Model of an ion on its third red and first blue sidebands with a Stark term and a Kerr term: lowest level of a sector

A doublet (σz = ±1, σ₊ = σ₋† = |↑⟩⟨↓|) couples to an untruncated oscillator a. In units of a's quantum,
H = a†a + 0.1σz − 0.25σz a†a + 0.25a†²a² + 0.3(a³σ₊ + a†³σ₋) + 1.5(a†σ₊ + aσ₋).
Enclose the lowest energy E among the states that H connects to |0,↓⟩ (no quanta).

Bounds are rounded outwards (lower ones down, upper ones up). Gaps, misses and percentage errors come from the printed numbers.

a³σ₊ annihilates |0,↓⟩, and a†σ₊ and a†³σ₋ alternately generate |0,↓⟩, |1,↑⟩, |4,↓⟩, |5,↑⟩, |8,↓⟩, …. In this chain d(n) = ⟨n|H|n⟩ and β(n) = ⟨n−1|H|n⟩², counting sites from 0.
|4j,↓⟩: d(2j) = 4j − 0.1 + 0.25(4j) + 0.25(4j)(4j−1) = 4j² + 4j − 0.1, β(2j) = 0.09(4j)(4j−1)(4j−2).
|4j+1,↑⟩: d(2j+1) = (4j+1) + 0.1 − 0.25(4j+1) + 0.25(4j+1)(4j) = 4j² + 4j + 0.85, β(2j+1) = 2.25(4j+1).
Thus d = −0.1, 0.85, 7.9, 8.85, 23.9, 24.85, 47.9, 48.85, … and β = 0, 2.25, 2.16, 11.25, 30.24, 20.25, 118.8, 29.25, ….

For any weight q > 0, a link can lower the energy by at most qψ(n)² + (β/q)ψ(n−1)², by a completed square. So H ≥ diag R, with R(n) = d(n) − q(n) − β(n+1)/q(n+1) and q(0) = 0. The weights q(2j) = 0.2(4j)(4j−1) and q(2j+1) = 1.5(4j+1) give
R(2j) = 4j² + 4j − 0.1 − 0.2(4j)(4j−1) − 1.5 = 0.8j² + 4.8j − 1.6,
R(2j+1) = 4j² + 4j + 0.85 − 1.5(4j+1) − 0.45(4j+2) = 4j² − 3.8j − 1.55.
So R = −1.6, −1.55, 4, −1.35, 11.2, … and E ≥ R(0) = −1.6.

Now keep sites 0 to 4 exact. For the tail, q(2j) = 0.25(4j)(4j−1) and q(2j+1) = 1.5(4j+1) give
R(2j) = 4j² + 4j − 0.1 − 0.25(4j)(4j−1) − 1.5 = 5j − 1.6,
R(2j+1) = 4j² + 4j + 0.85 − 1.5(4j+1) − 0.36(4j+2) = 4j² − 3.44j − 1.37.
Beyond site 4, R(n) ≥ R(5) = 7.75 ≥ x = −1.3, so there the pivots of H − x, eliminated inwards by p(n) = d(n) − x − β(n+1)/p(n+1), are at least q(n). From q(5) = 13.5, rounding down:
p(4): 25.2 − 20.25/13.5 → 23.7
p(3): 10.15 − 30.24/23.7 → 8.874
p(2): 9.2 − 11.25/8.874 → 7.932
p(1): 2.15 − 2.16/7.932 → 1.877
p(0): 1.2 − 2.25/1.877 → 0.001
All are positive, so E ≥ −1.3. The state ψ = (50, −40, 7, −3, 1) has Σψ² = 4159 and Σdψ² = −250 + 1360 + 387.1 + 79.65 + 23.9 = 1600.65, and the links subtract 2(2000√2.25 + 280√2.16 + 21√11.25 + 3√30.24) ≥ 6996.8, so ⟨H⟩ ≤ (1600.65 − 6996.8)/4159 ≤ −1.297.

The coupling lowers the level by S = d(0) − E ≈ 1.20. Each row is a separate certificate, whose pivots keep more digits than the worked ones.
last site kept | lower (pivots) | upper (chain cut there) | gap/S | time
1 | −1.49 | −1.19 | 0.25 | 4 ms
2 | −1.303 | −1.284 | 0.016 | 5 ms
3 | −1.3009 | −1.2969 | 0.0033 | 5 ms
4 | −1.29897 | −1.29882 | 1.3e-4 | 4 ms
6 | −1.29890179 | −1.29890151 | 2.3e-7 | 4 ms
7 | −1.298901630 | −1.298901618 | 1.0e-8 | 4 ms

The bound −1.6 misses by 25% of S, of which 31% is ⟨R⟩ − R(0) and 69% the dropped squares. Uncertified, ⟨a†a⟩ ≈ 0.447 and ⟨σz⟩ ≈ −0.228.

Second-order perturbation theory about site 0 gives −0.1 − 2.25/0.95 ≈ −2.468, which is too low by 97% of S. Fourth order adds (2.25/0.95²)(2.25/0.95 − 2.16/8) ≈ 5.232, and the sum, 2.764, is too high by 339% of S.

With the couplings scaled by λ, new round weights, and the miss and S taken from each row's upper bound:
λ | bound from the least R | E | its miss/S
0.25 | −0.2875 | [−0.2321, −0.2320] | 42%
0.5 | −0.5800 | [−0.5287, −0.5286] | 12%
1.5 | −3.51 | [−2.23, −2.22] | 61%
2 | −7.29 | [−3.51, −3.50] | 111%
3 | −18.80 | [−10.50, −10.49] | 80%